Partition function of an Ising ferromagnet on a wheel of 10 spokes

Spins σ = ±1 on sites a to k have H = −ΣJσσ′ over 20 bonds.
J = 1: ab, ac, ad, ae, af, ag, ah, ai, aj, ak, bc, bk, cd, de, ef, fg, gh, hi, ij, jk
Bound ln Z at kT = 3.

Bounds are rounded outwards (lower ones down, upper ones up), and the gaps between them come from the printed numbers.

As a trial state, keep only the tree ab, ac, ad, ae, af, ag, ah, ai, aj, ak. Correlations multiply along it, with t = tanh(1/3) = 0.3215, so the other bonds' J⟨σσ⟩ are: bc via a, t²; bk via a, t²; cd via a, t²; de via a, t²; ef via a, t²; fg via a, t²; gh via a, t²; hi via a, t²; ij via a, t²; jk via a, t². Gibbs–Bogoliubov adds (10t²)/T to 11 ln 2 + 10 ln cosh(1/3), so ln Z ≥ 8.514. Retuning the tree's correlations gives 8.905, with ak moving most, to 0.64.

If a random tree contains each bond with probability ρ, then H is the mean of tree models with couplings J/ρ, and convexity bounds ln Z from above. With the two trees
ab, ah, ai, bc, cd, de, ef, fg, ij, jk
ac, ad, ae, af, ag, aj, ak, bk, gh, hi
equally likely, ln Z ≤ 11 ln 2 + 10 ln cosh(2/3) ≤ 9.700. Over all 15,125 spanning trees, ρ is the effective resistance: 123/275 on ab, ac, ad, ae, af, ag, ah, ai, aj, ak; 152/275 on bc, bk, cd, de, ef, fg, gh, hi, ij, jk. That gives 9.716.

Any n sites can hold Σρ ≤ n − 1, and within that limit the best ρ evens out |J|/ρ. The densest part is the whole graph, with Σ|J| = 20 for ten tree bonds. So ln Z ≤ 11 ln 2 + 10 ln cosh(2/3) ≤ 9.700, whatever the signs.

Splitting Z by the relative signs of some spins merges them into one, which feels the sum of their fields. Each line bounds one branch's ln Z with its own best ρ, after any constant ΣJσσ′/T among the merged spins.
a = b: field 2c + d + e + f + g + h + i + j + 2k; 1/3 + 10 ln 2 + 9 ln cosh(19/27) ≤ 9.33043
a = −b: field d + e + f + g + h + i + j; −1/3 + 10 ln 2 + 7 ln cosh(13/21) + 2 ln cosh(1/3) ≤ 7.97071
a = b = g: field 2c + d + e + 2f + 2h + i + j + 2k; 2/3 + 9 ln 2 + 8 ln cosh(3/4) ≤ 8.9712
a = b = −g: field 2c + d + e + i + j + 2k; 9 ln 2 + 6 ln cosh(2/3) + 2 ln cosh(1/3) ≤ 7.5924
a = −b = g: field d + e + 2f + 2h + i + j; 9 ln 2 + 6 ln cosh(2/3) + 2 ln cosh(1/3) ≤ 7.5924
a = −b = −g: field d + e + i + j; −2/3 + 9 ln 2 + 4 ln cosh(1/2) + 4 ln cosh(1/3) ≤ 6.2704
a = b = g = d: field 3c + 2e + 2f + 2h + i + j + 2k; 1 + 8 ln 2 + ln cosh(1) + 2 ln cosh(5/6) + 4 ln cosh(3/4) ≤ 8.6385
a = b = g = −d: field c + 2f + 2h + i + j + 2k; 1/3 + 8 ln 2 + 4 ln cosh(3/4) + ln cosh(2/3) + 2 ln cosh(1/3) ≤ 7.2282
a = b = −g = d: field 3c + 2e + i + j + 2k; 1/3 + 8 ln 2 + ln cosh(1) + 4 ln cosh(2/3) + 2 ln cosh(1/3) ≤ 7.2514
a = b = −g = −d: field c + i + j + 2k; −1/3 + 8 ln 2 + 3 ln cosh(2/3) + 3 ln cosh(1/3) ≤ 5.9980
a = −b = g = d: field c + 2e + 2f + 2h + i + j; 1/3 + 8 ln 2 + 2 ln cosh(5/6) + 3 ln cosh(2/3) + 2 ln cosh(1/3) ≤ 7.2365
a = −b = g = −d: field −c + 2f + 2h + i + j; −1/3 + 8 ln 2 + 4 ln cosh(2/3) + 3 ln cosh(1/3) ≤ 6.2055
a = −b = −g = d: field c + 2e + i + j; −1/3 + 8 ln 2 + ln cosh(2/3) + 2 ln cosh(1/2) + 4 ln cosh(1/3) ≤ 5.8778
a = −b = −g = −d: field −c + i + j; −1 + 8 ln 2 + 2 ln cosh(1/2) + 4 ln cosh(1/3) ≤ 5.0037
The table sums Z over these branches and those of further splits, giving each its own retuned tree for the lower bound. The spins are picked greedily for the upper bound, in an untimed search. Gaps are relative to ln Z − 11 ln 2, which by enumeration is 1.539.
spins merged | ln Z ≥ | ln Z ≤ | gap | time
ab | 8.975 | 9.559 | 38% | 0.1 s
abg | 9.045 | 9.423 | 25% | 0.1 s
abgd | 9.094 | 9.326 | 15% | 0.2 s
abgdi | 9.144 | 9.230 | 5.6% | 0.2 s
abgdie | 9.154 | 9.197 | 2.8% | 0.2 s
abgdiej | 9.164 | 9.165 | 0.065% | 0.1 s

Of ten rings of 3 bonds, none is frustrated; of ten rings of 4 bonds, none is frustrated. Enumeration gives the levels −20 (×2), −14 (×20), −12 (×20), −10 (×20), … and ln Z = 9.164. Bethe's choice ρ = 1 gives 8.716, which the bounds already show to be too low. At other temperatures, without branching, ln Z is bounded as follows.
T | tree ≥ | exact | reweighted ≤
12 | 7.66 | 7.70 | 7.77
6 | 7.82 | 7.95 | 8.18
3/2 | 14.21 | 14.26 | 14.70
3/4 | 27.36 | 27.36 | 27.41